Three-index conditions on a few orbitals: singlet SeO at 2.8 Å, (8e, 6o)

The bond is stretched from 1.64 to 2.8 Å. H is the Coulomb Hamiltonian of 8 electrons in the 6 natural orbitals of a ¹A₂ CASSCF/cc-pVDZ solution, with 17 inner orbitals (10 a₁, 1 a₂, 3 b₁, 3 b₂) kept full. This finite model is defined by its integrals in double precision, and its lower bounds say nothing about the continuum.

Orbitals (C2v labels; main atomic weights):
1 (b₁): Se 4pπ
2 (b₂): O 2pπ
3 (a₁): σ; O 2p 53%, Se 4p 46%
4 (b₂): Se 4pπ
5 (b₁): O 2pπ
6 (a₁): σ*; Se 4p 53%, O 2p 46%

The determinant Φ with occupations |220220⟩ lies at −2474.3692 hartree. E is H's lowest singlet eigenvalue, in millihartree (mEh) from there, and −E will be called the correlation energy. On which orbitals must T1 and T2′ be imposed to mend the DQG lower bound?

Energy bounds are rounded outwards (lower ones down, upper ones up). The gaps and percentages that follow come from the printed numbers.

⟨H⟩ is linear in the one- and two-electron density matrices (the moments), so its minimum under conditions that every state obeys is a lower bound, here certified in interval arithmetic. The minimizing moments are called the optimum. With annihilators a, occupations n = a†a and their total N, ⟨B†B⟩ ≥ 0 for any linear combination B of monomials aa (D), a†a† (Q) or a†a (G). For aaa (T1) or a†aa (T2), the three-electron terms cancel in ⟨B†B + BB†⟩ ≥ 0. T2′ is ⟨B†B + CC†⟩ ≥ 0, where C is of type a†aa and B adds single annihilators to it. The moments are spin-invariant, and obey the sum rules ⟨X(N − 8)⟩ = ⟨XS_z⟩ = 0 for X = 1 or a†a.

Full CI (24 ¹A₂ functions) gives a state Ψ with the leading weights |222110⟩ 0.587, |220112⟩ 0.228, |221111⟩ 0.183, |112220⟩ 0.00038, |211211⟩ 0.00021 and occupations 1.999, 1.999, 1.360, 1.001, 1.001, 0.641. By symmetry Φ has no weight in it, so the correlation energy here includes a change of configuration. Another singlet lies only about 1.9 mEh higher, so an optimum may resemble a mixture of states more than Ψ. Ψ proves E ≤ −216.412 and is numerically exact, so a lower bound's gap to that is its own slack. DQG gives E ≥ −221.92 in 0.04 s, a gap of 5.508 mEh, or 2.5% of the correlation energy.

Restricted to k orbitals, T1 and T2′ are matrices with one row for each operator, or k(2k² − k + 1) spin-adapted rows. The DQG optimum, with (uncertified) occupations 1.817, 1.834, 1.455, 1.148, 1.136, 0.611, violates them by over 10⁻⁵ on 2 of the 15 pairs, 13 of the 20 triples and 15 of the 15 quadruples of orbitals. An eigenvalue is the least value of a condition's mean square over B with coefficients of norm 1. Each line below adds the conditions on one of the most violated sets to DQG, or on all sets of a size at once, as separate matrices.
orbitals | rows | lowest eigenvalue | E ≥ | DQG gap closed
{3,4} | 14 | −0.015 | −221.91 | 0.2%
{3,6} | 14 | −0.0052 | −221.89 | 0.5%
{3,4,6} | 48 | −0.068 | −221.37 | 10%
{1,5,6} | 48 | −0.046 | −221.75 | 3.1%
{3,5,6} | 48 | −0.043 | −221.31 | 11%
{3,4,5,6} | 116 | −0.077 | −221.08 | 15%
{2,3,4,6} | 116 | −0.073 | −220.86 | 19%
{1,3,4,6} | 116 | −0.069 | −220.50 | 26%
{1,3,5,6} | 116 | −0.066 | −220.53 | 25%
all pairs | 210 | – | −221.88 | 0.7%
all triples | 960 | – | −220.97 | 17%
all quadruples | 1740 | – | −219.32 | 47%

Now grow the best of those quadruples, 1 [Se 4pπ], 3 [σ], 4 [Se 4pπ] and 6 [σ*], by adding each time the orbital that exposes the lowest eigenvalue. The DQG optimum violates T1 on the set. Take B₁ = a₄↓a₄↑a₃↑ and B₂ = a₆↓a₆↑a₃↑ (braces are anticommutators).
rounded mean of | Ψ | DQG
{B₁†, B₁} = n₃↑n₄↑n₄↓ + (1−n₃↑)(1−n₄↑)(1−n₄↓) = 1 − n₃↑ − n₄↑ − n₄↓ + n₃↑n₄↑ + n₃↑n₄↓ + n₄↑n₄↓ | 0.001 | 0.145
{B₂†, B₂} = n₃↑n₆↑n₆↓ + (1−n₃↑)(1−n₆↑)(1−n₆↓) | 0.000 | −0.005
{B₁†, B₂} = [n₃↑ + (1−n₃↑)]a†₄↑a†₄↓a₆↓a₆↑ = a†₄↑a†₄↓a₆↓a₆↑ | 0.000 | −0.054
The last column's −0.005 for B₂ is already impossible, and the cross term makes it worse. For B = B₁ + 2B₂, ⟨B†B + BB†⟩ = 0.145 − 4×0.005 − 4×0.054 = −0.091, against 0.001 in Ψ.
The DQG optimum violates T2′ on the set. Take B₁ = a†₄↓a₃↓a₃↑ and B₂ = a†₄↑a₆↑a₃↑.
rounded mean of | Ψ | DQG
{B₁†, B₁} = n₃↑n₃↓(1−n₄↓) + (1−n₃↑)(1−n₃↓)n₄↓ = n₄↓ + n₃↑n₃↓ − n₃↑n₄↓ − n₃↓n₄↓ | 0.408 | 0.410
{B₂†, B₂} = n₃↑(1−n₄↑)n₆↑ + (1−n₃↑)n₄↑(1−n₆↑) | 0.122 | 0.020
{B₁†, B₂} = [n₃↑ + (1−n₃↑)]a†₃↓a†₄↑a₆↑a₄↓ = a†₃↓a†₄↑a₆↑a₄↓ | −0.217 | −0.135
In the last column the cross term's size exceeds the Cauchy–Schwarz limit √(0.410×0.020) = 0.091. For B = B₁ + 3B₂, ⟨B†B + BB†⟩ = 0.410 + 9×0.020 − 6×0.135 = −0.220, against 0.204 in Ψ. With 116 rows on {1,3,4,6} (0.06 s), E ≥ −220.50: 26% of the DQG gap is closed.

Adding orbital 2 or 5 would expose an eigenvalue of −0.035 or −0.083, so 5 [O 2pπ] is next. The previous optimum violates T1 on the enlarged set. Take B₁ = a₅↓a₃↑a₁↑, B₂ = a₆↑a₅↓a₁↑, B₃ = a₅↓a₅↑a₃↑ and B₄ = a₆↓a₆↑a₃↑.
rounded mean of | Ψ | optimum
{B₁†, B₁} = n₁↑n₃↑n₅↓ + (1−n₁↑)(1−n₃↑)(1−n₅↓) = 1 − n₁↑ − n₃↑ − n₅↓ + n₁↑n₃↑ + n₁↑n₅↓ + n₃↑n₅↓ | 0.3703 | 0.3780
{B₂†, B₂} = n₁↑n₅↓n₆↑ + (1−n₁↑)(1−n₅↓)(1−n₆↑) | 0.1907 | 0.2033
{B₃†, B₃} = n₃↑n₅↑n₅↓ + (1−n₃↑)(1−n₅↑)(1−n₅↓) | 0.0006 | 0.1050
{B₄†, B₄} = n₃↑n₆↑n₆↓ + (1−n₃↑)(1−n₆↑)(1−n₆↓) | 0.0003 | 0.0141
{B₁†, B₂} = −[n₁↑n₅↓ − (1−n₁↑)(1−n₅↓)]a†₃↑a₆↑ = (1 − n₁↑ − n₅↓)a†₃↑a₆↑ | −0.1086 | −0.0975
{B₁†, B₃} = −[n₃↑n₅↓ − (1−n₃↑)(1−n₅↓)]a†₁↑a₅↑ = (1 − n₃↑ − n₅↓)a†₁↑a₅↑ | 0.0011 | 0.0222
{B₁†, B₄} = −[n₃↑ + (1−n₃↑)]a†₁↑a†₅↓a₆↓a₆↑ = −a†₁↑a†₅↓a₆↓a₆↑ | −0.0009 | 0.0352
{B₂†, B₃} = −[n₅↓ + (1−n₅↓)]a†₁↑a†₆↑a₅↑a₃↑ = −a†₁↑a†₆↑a₅↑a₃↑ | 0.0021 | 0.0677
{B₂†, B₄} = −[n₆↑ + (1−n₆↑)]a†₁↑a†₅↓a₆↓a₃↑ = −a†₁↑a†₅↓a₆↓a₃↑ | 0.0003 | −0.0015
{B₃†, B₄} = [n₃↑ + (1−n₃↑)]a†₅↑a†₅↓a₆↓a₆↑ = a†₅↑a†₅↓a₆↓a₆↑ | 0.0000 | −0.0303
For B = B₁ + B₂ − 2B₃ − 4B₄, the last column gives ⟨B†B + BB†⟩ = 0.3780 + 0.2033 + 4×0.1050 + 16×0.0141 − 2×0.0975 − 4×0.0222 − 8×0.0352 − 4×0.0677 + 8×0.0015 − 16×0.0303 = −0.0821, against 0.3430 in Ψ.
The previous optimum violates T2′ on the enlarged set. Take B₁ = a†₅↓a₆↑a₃↓ and B₂ = a†₁↓a₆↑a₃↓.
rounded mean of | Ψ | optimum
{B₁†, B₁} = n₃↓(1−n₅↓)n₆↑ + (1−n₃↓)n₅↓(1−n₆↑) = n₅↓ − n₃↓n₅↓ + n₃↓n₆↑ − n₅↓n₆↑ | 0.031 | 0.024
{B₂†, B₂} = (1−n₁↓)n₃↓n₆↑ + n₁↓(1−n₃↓)(1−n₆↑) | 0.031 | 0.017
{B₁†, B₂} = −[n₃↓n₆↑ − (1−n₃↓)(1−n₆↑)]a†₁↓a₅↓ = (1 − n₃↓ − n₆↑)a†₁↓a₅↓ | −0.002 | −0.052
In the last column the cross term's size exceeds the Cauchy–Schwarz limit √(0.024×0.017) = 0.020. For B = B₁ + B₂, ⟨B†B + BB†⟩ = 0.024 + 0.017 − 2×0.052 = −0.063, against 0.058 in Ψ. With 230 rows on {1,3,4,5,6} (0.2 s), E ≥ −219.45: 45% of the DQG gap is closed.

Orbital 2 [O 2pπ] comes last. The previous optimum violates T1 on the enlarged set. Take B₁ = a₆↓a₆↑a₂↑, B₂ = a₆↑a₃↑a₂↓, B₃ = a₆↓a₄↑a₃↑ and B₄ = a₆↑a₄↑a₃↓.
rounded mean of | Ψ | optimum
{B₁†, B₁} = n₂↑n₆↑n₆↓ + (1−n₂↑)(1−n₆↑)(1−n₆↓) = 1 − n₂↑ − n₆↑ − n₆↓ + n₂↑n₆↑ + n₂↑n₆↓ + n₆↑n₆↓ | 0.2288 | 0.2963
{B₂†, B₂} = n₂↓n₃↑n₆↑ + (1−n₂↓)(1−n₃↑)(1−n₆↑) | 0.0611 | 0.0762
{B₃†, B₃} = n₃↑n₄↑n₆↓ + (1−n₃↑)(1−n₄↑)(1−n₆↓) | 0.0308 | 0.0549
{B₄†, B₄} = n₃↓n₄↑n₆↑ + (1−n₃↓)(1−n₄↑)(1−n₆↑) | 0.0308 | 0.0487
{B₁†, B₂} = −[n₆↑ + (1−n₆↑)]a†₂↑a†₆↓a₃↑a₂↓ = −a†₂↑a†₆↓a₃↑a₂↓ | 0.0001 | 0.0313
{B₁†, B₃} = [n₆↓ + (1−n₆↓)]a†₂↑a†₆↑a₄↑a₃↑ = a†₂↑a†₆↑a₄↑a₃↑ | −0.0022 | −0.0579
{B₁†, B₄} = −[n₆↑ + (1−n₆↑)]a†₂↑a†₆↓a₄↑a₃↓ = −a†₂↑a†₆↓a₄↑a₃↓ | 0.0028 | 0.0585
{B₂†, B₃} = −[n₃↑ + (1−n₃↑)]a†₂↓a†₆↑a₆↓a₄↑ = −a†₂↓a†₆↑a₆↓a₄↑ | −0.0013 | −0.0460
{B₂†, B₄} = [n₆↑ + (1−n₆↑)]a†₂↓a†₃↑a₄↑a₃↓ = a†₂↓a†₃↑a₄↑a₃↓ | 0.0022 | 0.0290
{B₃†, B₄} = [n₄↑ + (1−n₄↑)]a†₃↑a†₆↓a₆↑a₃↓ = a†₃↑a†₆↓a₆↑a₃↓ | 0.0303 | 0.0068
For B = B₁ + 2B₂ + 3B₃ − 3B₄, the last column gives ⟨B†B + BB†⟩ = 0.2963 + 4×0.0762 + 9×0.0549 + 9×0.0487 + 4×0.0313 − 6×0.0579 − 6×0.0585 − 12×0.0460 − 12×0.0290 − 18×0.0068 = −0.0621, against 0.4106 in Ψ.
The previous optimum violates T2′ on the enlarged set. Take B₁ = a†₄↓a₆↑a₃↓ and B₂ = a†₂↓a₆↑a₃↓.
rounded mean of | Ψ | optimum
{B₁†, B₁} = n₃↓(1−n₄↓)n₆↑ + (1−n₃↓)n₄↓(1−n₆↑) = n₄↓ − n₃↓n₄↓ + n₃↓n₆↑ − n₄↓n₆↑ | 0.031 | 0.031
{B₂†, B₂} = (1−n₂↓)n₃↓n₆↑ + n₂↓(1−n₃↓)(1−n₆↑) | 0.031 | 0.024
{B₁†, B₂} = −[n₃↓n₆↑ − (1−n₃↓)(1−n₆↑)]a†₂↓a₄↓ = (1 − n₃↓ − n₆↑)a†₂↓a₄↓ | 0.002 | 0.039
In the last column the cross term's size exceeds the Cauchy–Schwarz limit √(0.031×0.024) = 0.027. For B = B₁ − B₂, ⟨B†B + BB†⟩ = 0.031 + 0.024 − 2×0.039 = −0.023, against 0.058 in Ψ. With 402 rows on {1,2,3,4,5,6} (0.3 s), E ≥ −217.538: 80% of the DQG gap is closed, and 1.126 mEh (0.52% of the correlation energy) is left.

Leaving one orbital out loses part of the full gain, from DQG to T1 and T2′ on all orbitals:
orbital | occupation in Ψ | E ≥ | share of the full gain lost
1 [Se 4pπ] | 1.999 | −220.31 | 63%
2 [O 2pπ] | 1.999 | −219.45 | 44%
3 [σ] | 1.360 | −220.88 | 76%
4 [Se 4pπ] | 1.001 | −220.24 | 62%
5 [O 2pπ] | 1.001 | −219.86 | 53%
6 [σ*] | 0.641 | −220.78 | 74%

So 5 of the 6 orbitals, with 57% of the rows, bring 56% of what all 6 gain.